Frustrating spins 1 and 5/2 on a 7-site fragment of the triangular lattice

Sites 1, 2, 3 have spin s = 1; sites 4, 5, 6, 7 have spin s = 5/2. H = Σ J Sᵢ·Sⱼ over 9 bonds:
J = 4 on 1–4, 2–4, 2–5, 3–5
J = 3 on 4–6, 5–7
J = x on 1–2, 2–3, 4–5
As x rises from 0, bound the first point x* at which the ground state's total spin changes.

Bounds are rounded outwards (lower ones down, upper ones up), and the intercepts and slopes of the states' lines are rounded up. Percentages come from the printed bounds.

Write H = A + xB. For x ≤ 0, Lieb–Mattis applies to the sublattices {1,2,3,6,7} and {4,5}, of spins 3×1 + 2×5/2 = 8 and 2×5/2 = 5, so S = 3. Let E be the lowest energy with S = 3, and F that of the other 13 sectors. Certified diagonalization (0.5 s) gives, at x = 0:
S | multiplets | energy ≥ | slope ⟨B⟩ ≤
0 | 117 | −84.422 | 1.573
1 | 330 | −87.341 | 3.089
2 | 486 | −90.269 | 4.734
3 | 567 | −93.077 | 6.486
4 | 571 | −85.097 | 6.882
5 | 510 | −75.404 | 7.009
6 | 408 | −63.864 | 7.174
The 7 sectors left out have energy ≥ −50.467.

Split B into solvable pieces, with S(…) summing spins:
  S₂·S(1,3) ≥ −1×(2 + 1) = −3
  S₄·S₅ ≥ −(5/2)×(5/2 + 1) = −8.75
So B ≥ −3 − 8.75 = −11.75. By Weyl, F ≥ −90.269 − 11.75x while E's state at x = 0 gives E ≤ −93.076 + 6.486x, so x* ≥ 2.807/18.236 ≥ 0.153.

E and F are concave, so they lie above their chords and below their states' lines ⟨A⟩ + x⟨B⟩. The spin holds while one of E's lines is under F's chords, and has changed once one of F's lines is under E's chords. A coarse scan first finds the spin changed at x = 1.5, so start there.
x = 1.5: E ≥ −86.275 with line −88.071 + 1.198x, and F ≥ −86.992 (S = 2) with line −85.501 − 0.993x.
  −93.076 + 6.486x minus F's chord is −2.807 at 0 and 3.645 at 1.5, so x* ≥ 1.5×2.807/6.452 ≥ 0.65.
  −85.501 − 0.993x minus E's chord is 7.576 at 0 and −0.7155 at 1.5, so x* ≤ 1.5×7.576/8.2915 ≤ 1.38.
x = 1: E ≥ −87.6 with line −91.546 + 3.948x, and F ≥ −87.065 (S = 2) with line −88.356 + 1.292x.
  [0, 1] is safe: at worst, at 1, −87.598 < −87.065.
  −91.546 + 3.948x minus F's chord is −0.533 at 1 and 1.368 at 1.5, so x* ≥ 1 + 0.5×0.533/1.901 ≥ 1.14.
  −85.501 − 0.993x minus E's chord is 1.106 at 1 and −0.7155 at 1.5, so x* ≤ 1 + 0.5×1.106/1.8215 ≤ 1.31.
x = 1.2: E ≥ −86.905 with line −90.46 + 2.963x, and F ≥ −86.898 (S = 2) with line −87.348 + 0.376x.
  [1, 1.2] is safe: at worst, at 1.2, −86.904 < −86.898.
  −90.46 + 2.963x minus F's chord is −0.0064 at 1.2 and 0.9765 at 1.5, so x* ≥ 1.2 + 0.3×0.0064/0.9829 ≥ 1.2019.
  −87.348 + 0.376x minus E's chord is 0.0082 at 1.2 and −0.509 at 1.5, so x* ≤ 1.2 + 0.3×0.0082/0.5172 ≤ 1.2048.

So 1.2019 ≤ x* ≤ 1.2048. The width is 0.24% of the lower end, and Weyl's bound reached 13% of that end. To first order in x, S = 2 would cross at (−90.269 + 93.077)/(6.486 − 4.734) ≈ 1.60. Classical spins start to cant near 0.736. Further diagonalization finds a ground state with S = 2 at x = 1.21 and 1.5; S = 0 at x = 3, 4.5, 6, 9 and 15; S = 1 at x = 30.